Replacing the long-range repulsion in a C₁₂H₁₂ non-Kekulé diradical with one square by a short-range lower bound

The molecule is C₁₂H₁₂, with the SMILES [CH2]C(=C)C(=C)C([CH2])=CC1=CC=C1. Its 12 carbons, numbered in that order, have one π orbital each, and the 12 bonds are 1–2–3, 4–5, 6–7, 8–9–10–11–12, 2–4, 4–6, 6–8 and 9–12. The Hamiltonian is H = −t Σ hᵢⱼ + U Σ nᵢ↑nᵢ↓ + Σ Vᵢⱼ(nᵢ − 1)(nⱼ − 1), where hᵢⱼ = Σσ (c†ᵢσ cⱼσ + h.c.) hops along a bond. Here t = 2.4 eV and U = 11.13 eV. The geometry is idealized as flat, with bonds of 1.4 Å, regular rings, radial bonds from the rings and 120° angles in the chains; 1–2–4–5, 2–4–6–8, 4–6–8–9 and 6–8–9–12 are trans. The last sum has each pair of atoms once. At r Å apart, Vᵢⱼ is the Mataga–Nishimoto form U/(1 + Ur/14.4) rounded to 0.01 eV, which at the shortest distances gives 5.35 eV at 1.40 Å, 4.40 eV at 1.98 Å and 3.87 eV at 2.425 Å.

E₀ is the lowest energy of this finite Pariser–Parr–Pople model with 12 π electrons. How much of the repulsion can a short-range model keep, while staying below it as an operator?

Bounds are rounded outwards (lower ones down, upper ones up), and the uniform repulsion W is rounded down. Errors come from the printed numbers.

Up to one-body terms the repulsion is ½Σᵢⱼ Vᵢⱼnᵢnⱼ, with Vᵢᵢ = U. Some of its rows are:
atom 1: 11.13, 5.35, 3.87, 3.87, 2.88, 3.52, 3.87, 2.62, 2.27, 2.21, 1.83, 1.86
atom 2: 5.35, 11.13, 5.35, 5.35, 3.87, 3.87, 3.52, 2.88, 2.34, 2.16, 1.82, 1.92
atom 3: 3.87, 5.35, 11.13, 3.87, 3.52, 2.88, 2.62, 2.34, 1.95, 1.79, 1.56, 1.65
atom 4: 3.87, 5.35, 3.87, 11.13, 5.35, 5.35, 3.87, 3.87, 2.88, 2.49, 2.09, 2.29
atom 5: 2.88, 3.87, 3.52, 5.35, 11.13, 3.87, 2.88, 3.52, 2.62, 2.19, 1.93, 2.19
atom 6: 3.52, 3.87, 2.88, 5.35, 3.87, 11.13, 5.35, 5.35, 3.87, 3.28, 2.59, 2.83

Put xᵢ = nᵢ − 1, so that Σxᵢ = 0; all eigenvalues below are on such neutral vectors. If V − W is positive semidefinite on them, dropping ½x·(V − W)x can only lower the energy. This is Onsager's argument, and it leaves the repulsion W and a one-body potential. The simpler model's ground state, tried in the full H, also gives an upper bound. A uniform on-site W can be as large as V's least eigenvalue, 4.541 eV, whose charge pattern is (0.09, −0.36, 0.12, 0.52, −0.22, −0.50, 0.15, 0.34, −0.31, 0.15, −0.12, 0.14). With W = 4.54 eV, the dropped term's mean in H's numerical ground state is spread over V's eigenvectors as follows.

eigenvalue v | ⟨x²⟩ along it | ½(v − 4.54)⟨x²⟩
4.541 | 0.5221 | 0.0003
4.697 | 0.4540 | 0.036
5.013 | 0.4497 | 0.106
5.745 | 0.3955 | 0.238
6.161 | 0.3976 | 0.322
6.478 | 0.2312 | 0.224
6.854 | 0.2155 | 0.249
7.555 | 0.1685 | 0.254
9.230 | 0.1510 | 0.354
10.790 | 0.0871 | 0.272
18.312 | 0.0263 | 0.181

A small semidefinite program then chooses, for each of three ranges, a W that is positive semidefinite on neutral vectors and makes that mean nearly least, and V − W ⪰ 0 is checked exactly after rounding. The longest-ranged W is not shown. The table has each entry where some W isn't 0.

atom or pair | V | W on-site | W up to one bond
1 | 11.13 | 6.29 | 5.97
2 | 11.13 | 3.96 | 6.35
3 | 11.13 | 6.57 | 7.38
4 | 11.13 | 4.30 | 5.98
5 | 11.13 | 5.39 | 6.18
6 | 11.13 | 4.02 | 5.87
7 | 11.13 | 5.91 | 6.11
8 | 11.13 | 5.30 | 6.36
9 | 11.13 | 3.73 | 5.31
10 | 11.13 | 5.07 | 6.19
11 | 11.13 | 4.65 | 7.41
12 | 11.13 | 5.36 | 6.60
1–2 | 5.35 | 0 | 0.81
2–3 | 5.35 | 0 | 1.30
2–4 | 5.35 | 0 | 0.86
4–5 | 5.35 | 0 | 0.53
4–6 | 5.35 | 0 | 0.76
6–7 | 5.35 | 0 | 0.69
6–8 | 5.35 | 0 | 0.89
8–9 | 5.35 | 0 | 0.74
9–10 | 5.35 | 0 | 0.38
9–12 | 5.35 | 0 | 0.36
10–11 | 5.35 | 0 | 1.16
11–12 | 5.35 | 0 | 1.43

Each interacting model's energy is certified by Barta's inequality in Lieb's cone of spin-reflection-positive states, in about 9.0 s. The best determinant found, with Sᶻ = 1, gives −18.119 eV, which is 1.900 eV above the last row's upper bound. Errors are measured from that bound, as shares of this correlation energy.

W | largest eigenvalue of V − W | dropped term's mean in H's state | Σ⟨nᵢ↑nᵢ↓⟩ in the simpler model | E₀ ≥ | E₀ ≤ | lower bound's error
none (Hartree) | 18.31 | 9.271 | degenerate | −32.967 | – | 681%
uniform on-site | 13.77 | 2.236 | 1.85 | −22.560 | −19.660 | 134%
on-site | 13.42 | 1.730 | 1.76 | −21.949 | −19.784 | 102%
up to one bond | 10.24 | 0.714 | 1.64 | −20.784 | −19.961 | 40%
up to two bonds | 5.65 | 0.406 | 1.60 | −20.443 | −19.999 | 22%
all of V | 0.00 | 0.000 | 1.55 | −20.020 | −20.019 | –

Cutting V off in the fluctuations x, while keeping the one-body potential, isn't safe. Taking U alone or U and the bonds' Vᵢⱼ as W leaves least eigenvalues of −6.59 and −8.71 eV in V − W, and gives energies of about −13.899 and −19.873 eV, both above E₀.